Boundary terms in a cluster bound for the site-dependent Hubbard model on the sawtooth chain at n = 13/8

Spin-½ electrons move on an infinite one-dimensional lattice with sites A and B in each cell. Each cell's bonds, with the far end's cell offset in brackets, are of two types:
  α (base): A–A(1), with t = 1
  β (teeth): A–B, B–A(1), with t = 1.5
Coordination numbers are 4 for A, and 2 for B.

  H = −Σ_bonds t T_ij + Σ_sites U d_i,

with T_ij = Σ_σ (c†_iσ c_jσ + h.c.), n_i = n_i↑ + n_i↓ and d_i = n_i↑ n_i↓. Here U = 0 on A; U = 12 on B. There are n = 13/8 electrons per site, or 13/4 per cell, and e is the ground-state energy per site.

Take the cluster A0 B0 A1 B1 A2, with sites numbered 1 to 5 in that order. Sites are named by position, so B1 is site B of cell 1. Which equalities between the means of equivalent operators raise its lower bound on e most, starting from equal weights?

Bounds are rounded outwards (lower ones down, upper ones up). Gaps and percentages come from the printed numbers.

Averaging a ground state over the lattice's symmetries keeps its energy and gives equivalent terms equal means. So if a cluster operator h has the same total coefficient, for each type of term, as one cell of H − μ Σ n_i, then 2e − 3.25μ = ⟨h⟩, which is at least the lowest level λ of h over all sectors of particle number and Sᶻ. Each bound has its own best μ, and a cluster's means refer to a mixture of the lowest states of h with the right density. The cluster has the bonds α 13 35, β 12 23 34 45. Equal weights give
  h = −0.5(T_13 + T_35) − 0.75(T_12 + T_23 + T_34 + T_45) + 6(d_2 + d_4) − μ[(1/3)(n_1 + n_3 + n_5) + 0.5(n_2 + n_4)],
and e ≥ 1.29099 at μ ≈ 12.31. The largest sector has 100 states. Some of the means that should agree are (uncertified)
  T_12 0.218, T_23 0.322;
  n_1 1.983, n_3 1.948.

Upper bounds come from trial states. Uncorrelated sites, filled at random so as to minimize just the on-site terms, have energy 1.5. A Hartree–Fock state (local spins up to 0.36, a net spin of 0.19 per site) gives e ≤ 1.33726. Matrix-product states of bond dimension 16 and 40 give e ≤ 1.33728 and 1.33725, the last with Sᶻ = 3/8 per cell. A gap is the distance from a lower bound to 1.33725, relative to the energy 1.5 − 1.33725 = 0.16275 gained over the uncorrelated sites.

If operators F and G are equivalent in the lattice, a multiple of F − G may be added to h, and the best one forces ⟨F⟩ = ⟨G⟩. Below, operators are averaged over the permutations generated by (1 5)(2 4). We write X_ij = Σ_σ (c†_iσ c_jσ + h.c.) n_i,−σ. For the five types of operator whose means disagree most, among simple ones on up to three orbitals, imposing just the most violated relation gives
  n_1 T_23 − n_3 T_12, with mean 0.212: e ≥ 1.29652;
  d_1 T_23 − d_3 T_12, with mean 0.108: e ≥ 1.29668;
  T_23 − T_12, with mean 0.104: e ≥ 1.29635;
  X_23 − X_21, with mean 0.098: e ≥ 1.29594;
  X_32 − X_12, with mean 0.095: e ≥ 1.29579.
Each step below makes such trials and keeps the best, reoptimizing all coefficients. An arrow is a translation, and ~ another symmetry.
step | F | G | their sites | ⟨F⟩, ⟨G⟩ before | both after | lower bound | its rise as a share of the starting gap
1 | d_1 T_23 | d_3 T_12 | A0 B0 A1 ~ A1 A0 B0 | 0.322, 0.214 | 0.260 | 1.29668 | 12%
2 | n_1 | n_3 | A0 → A1 | 1.976, 1.966 | 1.974 | 1.32645 | 64%
3 | X_21 | X_23 | B0 A0 ~ B0 A1 | 0.233, 0.220 | 0.222 | 1.32818 | 3.7%

At step 2 the largest mismatch, 0.013 between n_3 S_1·S_2 and n_1 S_2·S_3 (with S_i the spin at i), would have gained 0.00137, against 0.02977 for the one kept. Steps 1 and 3 bring in operators that h did not contain. Rounded to three decimals, the final certificate, at μ = 12.11, adds to h
  −0.029(d_1 T_23 − d_3 T_12) + 6.904(n_1 − n_3) + 1.112(X_21 − X_23).
With 0, 1, 2, … electrons the lowest levels are about 0.00, −11.23, −22.46, −28.65, −34.58, −35.30, −35.93, −36.31, −36.701, −36.701, −36.44. The proved minimum gives e ≥ [−36.70117 + 12.11 × 3.25]/2 ≥ 1.32816. A separate certificate, not shown, has less rounded coefficients, and its own minimum over all particle numbers gives 1.32818.

Optimizing the weights of H's terms imposes 2 relations and gives 1.32779. Whole families, with P_ij = c†_i↑ c†_i↓ c_j↓ c_j↑ + h.c., Y_ij = Σ_σ (c†_iσ c_jσ + h.c.)(n_i,−σ − n_j,−σ)², S_ij = ½ c†_i σ c_j + h.c. (σ being the Pauli matrices) and R_kij = c†_k↑ c†_k↓ (c_i↓ c_j↑ + c_j↓ c_i↑) + h.c., add to that:
family | more relations | lower bound | share of that gap closed
+ X_ij | 3 | 1.32818 | 4.1%
+ Y_ij | 1 | 1.32818 | 4.1%
+ S_i·S_j | 1 | 1.32818 | 4.1%
+ n_k S_i·S_j | 1 | 1.32818 | 4.1%
+ d_k S_i·S_j | 1 | 1.32818 | 4.1%
+ S_k·S_ij | 1 | 1.32811 | 3.4%
+ P_ij | 1 | 1.32806 | 2.9%
+ n_i d_j | 3 | 1.32792 | 1.4%
+ d_i d_j | 1 | 1.32792 | 1.4%
+ n_i n_j | 1 | 1.32791 | 1.3%
+ n_k T_ij | 1 | 1.32787 | 0.8%
+ d_k T_ij | 1 | 1.32787 | 0.8%
+ R_kij | 1 | 1.32782 | 0.3%
+ the families on up to two orbitals together | 12 | 1.32818 | 4.1%
+ the families on up to three orbitals together | 18 | 1.32818 | 4.1%
The first eight families' largest mismatches at the optimized weights are X_21 0.225 against X_23 0.221; Y_23 0.004 against Y_12 −0.001; S_1·S_2 0.001 against S_2·S_3 −0.002; n_3 S_1·S_2 0.001 against n_1 S_2·S_3 −0.004; d_3 S_1·S_2 0.001 against d_1 S_2·S_3 −0.002; S_3·S_12 0.0001 against S_1·S_23 −0.001; P_23 0.0003 against P_12 −0.0003; n_2 d_3 1.231 against n_2 d_1 1.230.
The family d_i, with one relation, gains next to nothing alone and has no row. The last row took <0.1 s from a warm start, and the three chosen relations reach 100% of its gain over their starting point.

The gap 0.00907 of the best bound splits among the terms of H by the difference of their uncertified means:
term | coefficient per site | mean in the bound | in the best trial state | part of the gap
d_i on B | 6 | 0.27539 | 0.27349 | −0.01140
T_ij on α bonds | −0.5 | −0.01711 | −0.02118 | 0.00204
T_ij on β bonds | −1.5 | 0.22179 | 0.20954 | 0.01838
These approximate parts add up to 0.00902.

Result: 1.32818 ≤ e ≤ 1.33725, a gap of 5.6%. The lower bound comes from the separate certificate for step 3.